Casimir bounds for spins 1 on a nonagonal bipyramid

All 11 sites have spin s = 1. H = Σ J Sᵢ·Sⱼ over 27 bonds:
J = 1 on the path 1–2–…–10, 1–9, 1–10, 1–11, 2–10, 2–11, 3–10, 3–11, 4–10, 4–11, 5–10, 5–11, 6–10, 6–11, 7–10, 7–11, 8–10, 8–11, 9–11
Bound E₀, the lowest of its 177,147 energies, by splitting H into solvable pieces.

Bounds are rounded outwards (lower ones down, upper ones up). Gaps, the slack and its shares come from the printed numbers.

If H is a sum of pieces, E₀ is at least the sum of their lowest eigenvalues. S(A) sums the spins on the sites A, so S(A)² = Σ s(s+1) + 2Σ Sᵢ·Sⱼ. Two such spins of sizes a and b, coupled to c (written a ⊗ b → c), have S(A)·S(B) = [c(c+1) − a(a+1) − b(b+1)]/2. Images are under the 36 symmetries generated by (2 9)(3 8)(4 7)(5 6), (10 11) and (1 2 3 4 5 6 7 8 9).

Minimizing each bond, E₀ ≥ −27×1×(1 + 1) = −54. That would need S₁₀·S(1…9) = −9×2 = −18, below its minimum −10.

A star is a site with some of its neighbours. A linear program shares the couplings among stars:
  0.5 S₁₀·S(1…9) ≥ −0.5×1×(9 + 1) = −5; likewise S₁₁·S(1…9)
  0.5 S₁·S(2,9,10,11) ≥ −0.5×1×(4 + 1) = −2.5 [9 images]
Pairs in several pieces get their full J: 2×0.5 = 1 on 1–2, 1–10 (and pairs equivalent by symmetry). So E₀ ≥ −2×5 − 9×2.5 = −32.5. No weights do better: ⟨Sᵢ·Sⱼ⟩ = −25/18 on 1–2; −10/9 on 1–10 (and images) obeys all such inequalities at this energy. But it makes S(1,2,10)² = 6 + 2×(−25/18 − 2×10/9) = −11/9, below its minimum 0.

Adding triangles:
  0.25 S(1,2,10)² ≥ 0 [18 images]
Pairs in several pieces get their full J: 2×0.5 = 1 on 1–2, 1–10 (and pairs equivalent by symmetry). Subtract the squares' s(s+1) terms, 13.5×2 = 27. So E₀ ≥ −27. Bicliques such as S(10,11)·S(1…9) gain nothing.

S(A)², S(B)² and S(A)·S(B) commute, so mixed pieces are solvable too, bonded or not:
  0.342 S₁₀·S(1…9) + 0.029 S(1…9)² is least at 1 ⊗ 5 → 4: 0.342×(−6) + 0.029×30 = −1.182 [2 images]
  −0.016 S₁·S(3,4,5,6,10) + 0.004 S(3,4,5,6,10)² is least at 1 ⊗ 2 → 3: −0.016×2 + 0.004×6 = −0.008 [36 images]
  −0.036 S₁·S(3,4,5,8,10) + 0.009 S(3,4,5,8,10)² is least at 1 ⊗ 2 → 3: −0.036×2 + 0.009×6 = −0.018 [36 images]
  −0.004 S₁·S(3,4,7,8,10) + 0.001 S(3,4,7,8,10)² is least at 1 ⊗ 2 → 3: −0.004×2 + 0.001×6 = −0.002 [18 images]
  0.318 S₁·S(2,9,10,11) + 0.058 S(2,9,10,11)² is least at 1 ⊗ 2 → 1: 0.318×(−3) + 0.058×6 = −0.606 [9 images]
  −1.044 S₁₀·S₁₁ ≥ −1.044×1×1 = −1.044
Pairs in several pieces get their full J: 2×0.318 + 2×0.058 + 8×0.018 + 12×0.008 + 4×0.002 = 1 on 1–2; 0.116 + 2×0.058 + 4×0.018 + 8×0.008 − 4×0.004 − 4×0.016 − 8×0.036 = 0 on 1–3; 2×0.058 + 4×0.018 + 4×0.008 + 2×0.002 − 4×0.004 − 4×0.016 − 4×0.036 = 0 on 1–4; 2×0.058 + 8×0.018 + 6×0.002 − 8×0.016 − 4×0.036 = 0 on 1–5; 0.342 + 0.318 + 2×0.116 + 8×0.018 + 8×0.008 + 4×0.002 − 0.004 − 2×0.016 − 2×0.036 = 1 on 1–10; 9×0.116 − 1.044 = 0 on 10–11 (and pairs equivalent by symmetry). Subtract the squares' s(s+1) terms, 5.04×2 = 10.08. So E₀ ≥ −2×1.182 − 36×0.008 − 36×0.018 − 18×0.002 − 9×0.606 − 1.044 − 10.08 = −19.914.

Any state's mean energy bounds E₀ from above. A collinear state with 2, 3, 5, 7, 9 down frustrates 1–10, 1–11, 2–3, 4–10, 4–11, 6–10, 6–11, 8–10, 8–11 and gives −18×1 + 9×1 = −9. In a coupled state Sᵢ acts as gᵢS(A) (projection theorem), with g = 1 at first. Joining A to B adds the energy K times the product S(A)·S(B), where K = Σ J gᵢgⱼ over the bonds between them:
  Align S(1,3,5) to 3: g = 1/3.
  Align S(2,4,9) to 3: g = 1/3.
  Align S(6,8) to 2: g = 1/2.
  Align S(10,11) to 2: g = 1/2.
  S(6,8) with S₇, 2 ⊗ 1 → 1: product (2 − 6 − 2)/2 = −3, K = 2×1×(1/2) = 1, energy −3; g scales by (6 − 3)/2 = 3/2 and −1/2.
  S(1,3,5) with S(2,4,9), 3 ⊗ 3 → 3: product (12 − 12 − 12)/2 = −6, K = 5×1×(1/3)×(1/3) = 5/9, energy −10/3; g scales by 1/2 and 1/2.
  S(1…5,9) with S(6,7,8), 3 ⊗ 1 → 4: product (20 − 12 − 2)/2 = 3, K = 2×1×(1/6)×(3/4) = 0.25, energy 0.75; g scales by (12 + 3)/20 = 3/4 and 1/4.
  S(1…9) with S(10,11), 4 ⊗ 2 → 2: product (6 − 20 − 6)/2 = −10, K = 12×1×(1/8)×(1/2) + 4×1×(3/16)×(1/2) + 2×1×(−1/8)×(1/2) = 1, energy −10.
So E₀ ≤ −3 − 10/3 + 0.75 − 10 = −187/12, with S = 2.

method | certified E₀ | relative gap to −17.035
27 bonds | ≥ −54.000 | 217%
+ 1103 stars | ≥ −32.500 | 91%
+ 18 triangles | ≥ −27.000 | 58%
+ 529 bicliques | ≥ −27.000 | 58%
102 pieces as above | ≥ −19.914 | 17%
best mixed pieces found on pairs, ≤ 6 connected sites, stars or bicliques (<0.1 s) | ≥ −19.898 | 17%
SDP, ⟨O†O⟩ ≥ 0 for O linear in the spins (6 moments, <0.1 s) | ≥ −26.195 | 54%
SDP, O quadratic (92 moments, 0.1 s) | ≥ −17.942 | 5.3%
collinear | ≤ −9.000 | 47%
coupled | ≤ −15.583 | 8.5%
matrix-product state (71 multiplets kept, S = 1, 2 s) | ≤ −17.035 | 0

Uncertified ⟨Sᵢ·Sⱼ⟩, averaged over images, in the matrix-product state (coupled state in brackets): −1.004 (−0.620) on 1–2, −0.444 (−0.556) on 1–10. The last split's slack, −17.035 + 19.914 = 2.879, divides among its pieces by how far their means in that state (from unrounded correlations) exceed their minima:
piece | mean | minimum | share with images
0.318 S₁·S(2,9,10,11) + 0.058 S(2,9,10,11)² | −0.468 | −0.606 | 43%
−0.036 S₁·S(3,4,5,8,10) + 0.009 S(3,4,5,8,10)² | 0.005 | −0.018 | 29%
−0.016 S₁·S(3,4,5,6,10) + 0.004 S(3,4,5,6,10)² | 0.004 | −0.008 | 15%
0.342 S₁₀·S(1…9) + 0.029 S(1…9)² | −1.02 | −1.182 | 11%
−0.004 S₁·S(3,4,7,8,10) + 0.001 S(3,4,7,8,10)² | 0.001 | −0.002 | 2%
−1.044 S₁₀·S₁₁ | −1.044 | −1.044 | 0%